Building Bazley's bound for ¹Σg⁺, ³Σu⁺ and ³Σg⁺ in two electrons on two charges 5/4 at R = 0.8 bohr

Two electrons move in the continuum around fixed point charges: X(1) and X(2) are a distance R apart, where R = 0.8. In atomic units Ĥ = h₁ + h₂ + 1/r₁₂, with h = −∇²/2 − (5/4)/r_X(1) − (5/4)/r_X(2). Energies omit the Coulomb energy among the centres, (25/16)/0.8 ≈ 1.953. The point group is D∞h, of whose rotations about the z axis only multiples of 45° are used to sort the states. In each of the sectors ¹Σg⁺ (totally symmetric), ³Σu⁺ (transforming like z) and ³Σg⁺, the levels are E₀ ≤ E₁ ≤ …, with each multiplet counted once. Which configurations carry the lower bound on E₀?

Bounds are rounded outwards (lower ones down, upper ones up). Gaps and percentages come from the printed numbers.

The states of h below −0.162 are counted by the eigenvalues above 1 of its Birman–Schwinger kernel. Expanding that in 1300 Sturmians, with a bound on the rest, shows that eigenvalue number 31 is at most 0.902, so there are only 30: 6×σg + 4×σu + 4×πu + 2×πg + 2×δg + δu + φu. Gaussian orbitals |i⟩ approximate those, and 2×σu + 2×πu + 3×σg + δg + πg more, marked °, allow for correlation. Bounds on their residuals prove h ≥ Σ eᵢ|i⟩⟨i| − 0.162(1 − P), where P projects on all 43. These are the main ones used below, with their radius about the centre of charge and their e:

orbital | √⟨r²⟩ | e
1σg | 0.935 | −2.2685
1σu | 1.93 | −0.8826
1πu | 2.32 | −0.7409
2σg | 3.05 | −0.6609
2σu | 5.0 | −0.3740
3σg | 4.4 | −0.3519
4σg | 6.4 | −0.3101
3σu | 9.3 | −0.2063
6σg | 11 | −0.1794
5σu° | 5.4 | −0.0615
7σg° | 6.1 | −0.0321
6πu° | 1.7 | 1.1432
9σg° | 1.6 | 1.4306
6σu° | 1.4 | 1.4547

Without repulsion a configuration has its bare energy, the sum of its e. A state with an electron outside P is only known to lie above −2.2685 − 0.162 = −2.4305, a ceiling on every bound from these orbitals. Bazley's projection restores part of the repulsion: by Cauchy–Schwarz, 1/r₁₂ is at least the operator that is (Q r₁₂ Q)⁻¹ on a set Q of configurations and 0 elsewhere, so that replacement lowers every level. A bound is set either by an eigenvalue of the matrix inside Q or by something left outside. Q starts from the lowest configuration. Each later step adds the lowest one outside if that holds the bound down, and otherwise the one that gains most at that step. The first few give a certificate: with their bare energies D on a diagonal and a rounded matrix M ≥ Q r₁₂ Q, completing squares in D + M⁻¹ − x leaves as many negative ones as there are eigenvalues below x. That is done with the exact M⁻¹ and shown rounded, without terms under 0.0005, and rounding M and x can leave it a little below the table's row for the same configurations. The conclusions use each table's last row, and not these short certificates.

¹Σg⁺ has 9·10/2 (σg⊗σg) + 6·7/2 (σu⊗σu) + 6·7/2 (πu⊗πu) + 3·4/2 (πg⊗πg) + 3·4/2 (δg⊗δg) + 1·2/2 (δu⊗δu) + 1·2/2 (φu⊗φu) = 101 configurations. From above, 128 correlated Gaussians give −3.5365, which leaves 1.0005 to recover from bare (1σg)².

added to Q | its bare energy | bound set by | E₀ ≥ | recovered
(1σg)² | −2.2685 − 2.2685 = −4.5370 | Q's matrix | −3.6999 | 83.7%
1σg 2σg | −2.2685 − 0.6609 = −2.9294 | Q's matrix | −3.6816 | 85.5%
1σg 9σg° | −2.2685 + 1.4306 = −0.8379 | Q's matrix | −3.6634 | 87.3%
1σg 7σg° | −2.2685 − 0.0321 = −2.3006 | Q's matrix | −3.6553 | 88.1%
1σg 4σg | −2.2685 − 0.3101 = −2.5786 | Q's matrix | −3.6460 | 89.1%
1σg 6σg | −2.2685 − 0.1794 = −2.4479 | Q's matrix | −3.6373 | 89.9%
1πu 6πu° | −0.7409 + 1.1432 = 0.4023 | Q's matrix | −3.6330 | 90.4%
all 101 |  | Q's matrix | −3.5722 | 96.4%

For the first three, with x = −3.665:

rows of M | rows of M⁻¹, to four decimals | diagonal of D + M⁻¹ − x
1.196  −0.330  −0.192 | 0.8884  0.1104  0.1357 | 0.0164
−0.330  2.945  −0.236 | 0.1104  0.3578  0.0729 | 1.0934
−0.192  −0.236  1.449 | 0.1357  0.0729  0.7200 | 3.5471

The quadratic form is about 3.547(v₃ + 0.038v₁ + 0.021v₂)² + 1.092(v₂ + 0.099v₁)² + 0.0006v₁². Outside Q nothing is below 1σg 3σg at −2.6204, so E₀ ≥ −3.665, against the table's −3.6634.

³Σu⁺ has 9·6 (σg⊗σu) + 6·3 (πu⊗πg) + 3·1 (δg⊗δu) = 75 configurations. From above, 256 correlated Gaussians give −2.6412, which leaves 0.5099 to recover from bare 1σg 1σu.

added to Q | its bare energy | bound set by | E₀ ≥ | recovered
1σg 1σu | −2.2685 − 0.8826 = −3.1511 | Q's matrix | −2.6778 | 92.8%
1σu 2σg | −0.8826 − 0.6609 = −1.5435 | Q's matrix | −2.6718 | 94.0%
1σg 5σu° | −2.2685 − 0.0615 = −2.3300 | Q's matrix | −2.6696 | 94.4%
1σg 6σu° | −2.2685 + 1.4547 = −0.8138 | Q's matrix | −2.6677 | 94.8%
1σg 2σu | −2.2685 − 0.3740 = −2.6425 | Q's matrix | −2.6661 | 95.1%
1σg 3σu | −2.2685 − 0.2063 = −2.4748 | Q's matrix | −2.6644 | 95.5%
1σu 9σg° | −0.8826 + 1.4306 = 0.5480 | Q's matrix | −2.6631 | 95.7%
all 75 |  | Q's matrix | −2.6448 | 99.3%

For the first three, with x = −2.672:

rows of M | rows of M⁻¹, to four decimals | diagonal of D + M⁻¹ − x
2.12  −0.34  −0.27 | 0.4825  0.0446  0.0290 | 0.0034
−0.34  3.63  0.07 | 0.0446  0.2797  −0.0017 | 1.4082
−0.27  0.07  4.39 | 0.0290  −0.0017  0.2296 | 0.5716

The quadratic form is about 1.408(v₂ + 0.032v₁ − 0.001v₃)² + 0.572(v₃ + 0.051v₁)² + 0.0006v₁². Outside Q nothing is below 1σg 2σu at −2.6425, so E₀ ≥ −2.672, against the table's −2.6696.

³Σg⁺ has 9·8/2 (σg⊗σg) + 6·5/2 (σu⊗σu) + 6·5/2 (πu⊗πu) + 3·2/2 (πg⊗πg) + 3·2/2 (δg⊗δg) = 72 configurations. From above, 128 correlated Gaussians give −2.5798, which leaves 0.3496 to recover from bare 1σg 2σg.

added to Q | its bare energy | bound set by | E₀ ≥ | recovered
1σg 2σg | −2.2685 − 0.6609 = −2.9294 | 1σg 3σg | −2.6204 | 88.4%
1σg 3σg | −2.2685 − 0.3519 = −2.6204 | Q's matrix | −2.5955 | 95.5%
1σg 7σg° | −2.2685 − 0.0321 = −2.3006 | Q's matrix | −2.5928 | 96.3%
1σg 9σg° | −2.2685 + 1.4306 = −0.8379 | Q's matrix | −2.5905 | 96.9%
1πu 6πu° | −0.7409 + 1.1432 = 0.4023 | Q's matrix | −2.5889 | 97.4%
1σg 6σg | −2.2685 − 0.1794 = −2.4479 | Q's matrix | −2.5873 | 97.9%
1σu 2σu | −0.8826 − 0.3740 = −1.2566 | Q's matrix | −2.5864 | 98.1%
all 72 |  | Q's matrix | −2.5810 | 99.7%

For the first three, with x = −2.594:

rows of M | rows of M⁻¹, to four decimals | diagonal of D + M⁻¹ − x
3.00  −0.01  −0.44 | 0.3378  0.0003  0.0303 | 0.0024
−0.01  4.22  0.07 | 0.0003  0.2370  −0.0034 | 0.2106
−0.44  0.07  4.90 | 0.0303  −0.0034  0.2069 | 0.5003

The quadratic form is about 0.500(v₃ + 0.061v₁ − 0.007v₂)² + 0.211(v₂ + 0.002v₁)² + 0.0005v₁². Outside Q nothing is below 1σg 4σg at −2.5786, so E₀ ≥ −2.594, against the table's −2.5928.

Taking out of the full Q every configuration with an orbital of one symmetry lowers the bounds by:

orbitals | ¹Σg⁺ | ³Σu⁺ | ³Σg⁺
σg | 0.9648 (to bare (1σg)²) | 0.5063 (to bare 1σg 1σu) | 0.3484 (to bare 1σg 2σg)
σu | 0.0266 | 0.5063 (to bare 1σg 1σu) | 0.0028
πu | 0.0301 | 0.0051 | 0.0043
πg | 0.0010 | 0.0051 | 0.0001
δg | 0.0006 | under 0.0001 | 0.0001
δu | under 0.0001 | under 0.0001 | unused
φu | under 0.0001 | unused | unused

The full bounds took 21 s. In the vector that attains each (uncertified), the slack comes from the projected repulsion and from replacing h by e. Those two parts reach from the unrounded bound up to that vector's own true energy, and so need not add up to the gap to the Gaussians' upper bound. That gap is also given relative to the ionization energy (the ion's ground energy, from a separate trial function, less this level's upper bound: −2.268 + 3.536 = 1.268 for ¹Σg⁺, −2.268 + 2.641 = 0.373 for ³Σu⁺, −2.268 + 2.579 = 0.311 for ³Σg⁺).

sector | leading weights | true − projected repulsion | ⟨h₁ + h₂⟩ − bare | gap
¹Σg⁺ | (1σg)² 0.963, 1σg 2σg 0.022 | 0.9272 − 0.8871 = 0.0401 | 0.0019 | 0.0357 (2.8%)
³Σu⁺ | 1σg 1σu 0.899, 1σg 2σu 0.088, 1σg 5σu° 0.0047 | 0.4500 − 0.4467 = 0.0033 | 0.0018 | 0.0036 (0.97%)
³Σg⁺ | 1σg 2σg 0.894, 1σg 4σg 0.094, 1σg 7σg° 0.0057 | 0.3082 − 0.3072 = 0.0010 | 0.0014 | 0.0012 (0.39%)